How many s, p, d and f electrons does I¹⁹⁺ have?

I¹⁹⁺ (selenium-like iodine) has 34 electrons and a fixed nucleus, with H = Σᵢ(−½∇ᵢ² − 53/rᵢ) + W (continuum, nonrelativistic, atomic units), where W sums 1/rᵢⱼ over 561 pairs. Let n count the electrons with orbital angular momentum l. Bound ⟨n⟩ in an exact ground state, of energy E.

Bounds are rounded outwards (lower ones down, upper ones up). The gap and percentages come from the printed numbers.

The Hartree–Fock determinant [Ar] 3d¹⁰ 4s² 4p⁴ ³P gives E ≤ −6770. So for any number t, a lower bound L on H + tn gives, in the ground state, t⟨n⟩ ≥ L − E ≥ L + 6770. Smearing the 34 electrons to Gaussians of width s lowers their repulsion, and their difference from a screening charge (charges q shaped like exp(−r²/a²)) has a positive Coulomb energy. Dropping that square gives Onsager's inequality W ≥ Σᵢu(rᵢ) − D, with u(r) = maxₛ[Σq erf(r/√(a² + s²))/r − 1/(√(2π)s)] and D = ΣΣqq′/√(π(a² + a′²)). That leaves independent electrons, whose lowest levels we add up. At t = 0, (q, a) = (1.7, 0.028), (6, 0.081), (16.9, 0.23), (9.2, 0.55) gives D ≤ 1957.09 (the unrounded sum of self-energies near 41.2, 177, 495, 61.4 and cross terms near 134, 140, 32.0, 469, 112, 294). At a few radii, with one term for each Gaussian and the smeared electron's self-energy last, adding the terms as rounded:

r | best s | u(r) | screened charge 53 − ru
0.02 | 0.021 | 49 + 79 + 82 + 19 − 19 = 210 | 48.8
0.05 | 0.030 | 31.1 + 70.4 + 81.0 + 18.8 − 13.3 = 188.0 | 43.6
0.1 | 0.045 | 16.9 + 52.4 + 76.7 + 18.6 − 8.9 = 155.7 | 37.4
0.2 | 0.075 | 8.5 + 29.7 + 64.0 + 17.9 − 5.3 = 114.8 | 30.0
0.5 | 0.18 | 3.40 + 12.00 + 33.28 + 14.32 − 2.22 = 60.78 | 22.6
1 | 0.40 | 1.70 + 6.00 + 16.86 + 8.85 − 1.00 = 32.41 | 20.6
2 | 0.90 | 0.85 + 2.99 + 8.43 + 4.57 − 0.44 = 16.40 | 20.2

Lower bounds on the filled levels of −½∇² − 53/r + u are 1s² −1200.31, 2s² −201.15, 2p⁶ −191.46, 3s² −56.70, 3p⁶ −52.47, 3d¹⁰ −44.46, 4s² −23.55, 4p⁴ −21.88, so E ≥ −4959.12 − 1957.09 ≥ −6917. That gap, 147 or 2.2% of the upper bound's size, gets divided by t, so t can't be small, while a large t distorts the atom.

The term tn shifts every level of one l by t, so t > 0 bounds the count from below and t < 0 from above. Each time the screening is refitted and the levels are refilled. An l that the determinant leaves empty is only lowered. The table has the best t of a round series, and, if that gives information, a smaller and a larger one.

l | t | L | count
s | 70 | −6557 | ≥ 3.0
s | 150 | −6237 | ≥ 3.5
s | 300 | −5862 | ≥ 3.0
s | −20 | −7109 | ≤ 17.0
s | −50 | −7484 | ≤ 14.3
s | −100 | −8602 | ≤ 18.4
p | 20 | −6665 | ≥ 5.2
p | 50 | −6393 | ≥ 7.5
p | 100 | −6092 | ≥ 6.7
p | −20 | −7273 | ≤ 25.2
p | −50 | −7896 | ≤ 22.6
p | −100 | −9359 | ≤ 25.9
d | 15 | −6767 | ≥ 0.2
d | 30 | −6630 | ≥ 4.6
d | 70 | −6597 | ≥ 2.4
d | −20 | −7215 | ≤ 22.3
d | −50 | −7764 | ≤ 19.9
d | −100 | −8960 | ≤ 21.9
f | −15 | −6964 | ≤ 13.0
f | −30 | −7055 | ≤ 9.5
f | −70 | −7748 | ≤ 14.0

With the s levels raised by 150, (q, a) = (1.8, 0.029), (6, 0.084), (15.1, 0.22), (11, 0.57) gives D ≤ 1898.33 and, per electron, the lower bounds 1s² −1053.38, 2p⁶ −193.87, 3p⁶ −54.17, 2s² −53.48, 3d¹⁰ −46.27, 4p⁶ −22.39, 4d² −19.40, so H + tn ≥ −4337.80 − 1898.33 ≥ −6237. Compared with t = 0, the filling has 2 more in 4p and 2 more in 4d, with 2 fewer in 3s and 2 fewer in 4s. Hence the s count is ≥ (−6237 + 6770)/150 ≥ 3.5.

With the p levels lowered by 50, (q, a) = (2, 0.03), (7.1, 0.088), (12.7, 0.27), (11.8, 0.9) gives D ≤ 1531.97 and, per electron, the lower bounds 1s² −1219.68, 2p⁶ −260.71, 2s² −220.10, 3p⁶ −115.53, 4p⁶ −77.65, 3s² −69.34, 5p⁶ −64.40, 3d⁴ −58.89, so H + tn ≥ −6363.54 − 1531.97 ≥ −7896. Compared with t = 0, the filling has 2 more in 4p and 6 more in 5p, with 6 fewer in 3d and 2 fewer in 4s. Hence the p count is ≤ (−7896 + 6770)/(−50) ≤ 22.6.

With the d levels lowered by 50, (q, a) = (1.8, 0.029), (7.1, 0.094), (11.8, 0.22), (13, 0.63) gives D ≤ 1732.54 and, per electron, the lower bounds 1s² −1213.12, 2s² −210.50, 2p⁶ −201.29, 3d¹⁰ −101.38, 4d¹⁰ −71.33, 3s² −62.95, 5d² −61.69, so H + tn ≥ −6031.36 − 1732.54 ≥ −7764. Compared with t = 0, the filling has 10 more in 4d and 2 more in 5d, with 6 fewer in 3p, 2 fewer in 4s and 4 fewer in 4p. Hence the d count is ≤ (−7764 + 6770)/(−50) ≤ 19.9.

Taking the best rows, and that each count lies between 0 and 34:

l | determinant | certified
s | 2 + 2 + 2 + 2 | 3.5 to 14.3
p | 6 + 6 + 4 | 7.5 to 22.6
d | 10 | 4.6 to 19.9
f | 0 | 0.0 to 9.5

The lower bounds account for 15.6 of the 34 electrons, or 46%. The table shows a positive mean count for s, p and d, and leaves that open for f.